17 strictly correlated electrons in a dome-shaped dot with a dome-shaped core

In the continuous plane, 17 electrons have a density ρ that is the sum of a part ∝ √(1 − r²/4) for r < 2, holding 3, and a part ∝ (1 − r²/16)^(3/2) for r < 4, holding 14. Pairs at distance d repel with w = 1/√(d² + 1). V is the least mean repulsion of any plan, a joint distribution of the 17 positions with density ρ.

Bounds on V are rounded outwards (lower ones down, upper ones up), and percentages come from the printed numbers.

A first bound uses only ∫r²ρ = 3·1.6 + 14·(32/7) = 68.8. As Σ_{i<j} d² = 17Σ|r_i|² − |Σr_i|², the mean d² of the 136 pairs is at most (1/8)·68.8 = 8.6, and since w is falling and convex in d², V is at least 136 times w at that d²: V ≥ 43.8.

Upper bounds. The mean number N(r) within r is 1, 2, … at r = 0.554, 0.790, 0.977, 1.14, 1.29, 1.43, 1.56, 1.69, 1.83, 1.97, 2.14, 2.32, 2.51, 2.71, 2.94, 3.23. Cut ρ into 1700 thin annuli of equal weight, deal them into 100 equally likely configurations, optimize each one's angles and rotate it at random. Placing electrons at N(r) = t, 1 + t, 2 + t, … for 0 < t < 1 gives V ≤ 54.1013, the zigzag t, 2 − t, 2 + t, 4 − t, 4 + t, … gives 54.0792, and annealing the deal gives 54.0673 (10 s).

Lower bounds. Suppose w ≥ g = u(r) + u(r′) + Σ_{l≤L} K_l(r, r′) cos lθ at all radii and mutual angles θ, where each kernel K_l is positive semidefinite. Summed over all pairs and self-pairs, its term is a sum of squared multipole moments, which average at least those of ρ (zero for l > 0). So V ≥ 16∫ρu + ½∬ρρK₀ − ½Σ∫ρK_l(r, r). A semidefinite program finds g in 20 radial splines, and interval arithmetic checks it everywhere, lowering it slightly where needed. Gaps to the best plan are relative to its repulsion:
L | unknowns | V ≥ | gap | time | g at r = r′ = 1.8
0 | 210 | 39.3978 | 27% | 6 s | 0.268
1 | 420 | 49.1734 | 9.1% | 8 s | 0.365 + 0.140 cos θ
2 | 630 | 52.3008 | 3.3% | 8 s | 0.411 + 0.201 cos θ + 0.058 cos 2θ
3 | 840 | 53.4265 | 1.2% | 11 s | 0.435 + 0.233 cos θ + 0.082 cos 2θ + 0.025 cos 3θ
4 | 1050 | 53.8416 | 0.42% | 13 s | 0.447 + 0.251 cos θ + 0.097 cos 2θ + 0.037 cos 3θ + 0.012 cos 4θ
6 | 1470 | 54.0363 | 0.057% | 18 s | 0.457 + 0.267 cos θ + 0.110 cos 2θ + 0.047 cos 3θ + 0.020 cos 4θ + 0.008 cos 5θ + 0.002 cos 6θ
8 | 1890 | 54.0469 | 0.038% | 26 s | 0.460 + 0.270 cos θ + 0.113 cos 2θ + 0.050 cos 3θ + 0.022 cos 4θ + 0.009 cos 5θ + 0.003 cos 6θ + 0.001 cos 7θ
12 | 2730 | 54.0470 | 0.038% | 48 s | 0.460 + 0.270 cos θ + 0.113 cos 2θ + 0.050 cos 3θ + 0.022 cos 4θ + 0.009 cos 5θ + 0.004 cos 6θ + 0.001 cos 7θ
Terms of g under 0.0005 in size are left out.

So 54.0470 ≤ V ≤ 54.0673. What follows is uncertified.

The bound's derivative approximates the Kantorovich potential v = δV/δρ; a trap −v would balance the repulsion. The last three columns are averages over the best plan, for an electron at r and for the count within r:
r | N(r) | ρ | v − v(3.6) | outward force | distance to nearest neighbour | count's variance
0.25 | 0.21 | 1.0 | 4.03 | 0.28 | 0.94 | 0.2
0.43 | 0.61 | 1.0 | 3.97 | 0.47 | 1.0 | 0.2
0.86 | 2.35 | 0.97 | 3.68 | 0.88 | 1.0 | 0.2
1.2 | 4.40 | 0.89 | 3.33 | 1.2 | 1.0 | 0.4
1.4 | 5.81 | 0.83 | 3.08 | 1.3 | 1.0 | 0.3
1.6 | 7.30 | 0.75 | 2.81 | 1.4 | 1.1 | 0.2
1.9 | 9.52 | 0.59 | 2.36 | 1.5 | 1.2 | 0.5
2.2 | 11.31 | 0.41 | 1.89 | 1.6 | 1.3 | 0.8
2.5 | 12.94 | 0.33 | 1.43 | 1.5 | 1.4 | 0.5
2.9 | 14.83 | 0.23 | 0.850 | 1.4 | 1.6 | 0.3
3.4 | 16.43 | 0.10 | 0.224 | 1.1 | 1.9 | 0.2
3.6 | 16.78 | 0.058 | 0 | 1.1 | 2.0 | 0.2

How closely the rounded series for g follow w at r = r′ = 1.8 (rounded and not yet lowered, they can slightly exceed it):
θ | w | L = 1 | L = 2 | L = 4 | L = 12
15° | 0.905 | 0.500 | 0.655 | 0.806 | 0.867
30° | 0.732 | 0.486 | 0.614 | 0.707 | 0.727
45° | 0.587 | 0.464 | 0.553 | 0.586 | 0.588
60° | 0.486 | 0.435 | 0.483 | 0.481 | 0.487
75° | 0.415 | 0.401 | 0.413 | 0.408 | 0.415
90° | 0.366 | 0.365 | 0.353 | 0.362 | 0.365
105° | 0.330 | 0.329 | 0.309 | 0.330 | 0.331
120° | 0.305 | 0.295 | 0.282 | 0.304 | 0.307
150° | 0.276 | 0.244 | 0.266 | 0.272 | 0.276
180° | 0.268 | 0.225 | 0.268 | 0.268 | 0.269

Each program's dual is a relaxed pair distribution. In any plan 17 + 2⟨Σ_{i<j} cos lθ⟩ is a mean square, but these distributions need to keep it nonnegative only for l ≤ L:
l | L = 1 | L = 2 | L = 4 | L = 12 | plan
1 | 0.2 | 0.2 | 0.1 | 0.1 | 0.1
2 | −248 | 1.1 | 0.9 | 1.2 | 1.5
3 | 64 | −238 | 0.3 | 1.9 | 0.8
4 | 267 | 77 | 6 | 1.1 | 2.0
5 | −58 | 45 | −184 | 10 | 10
6 | −209 | 236 | 101 | 9 | 7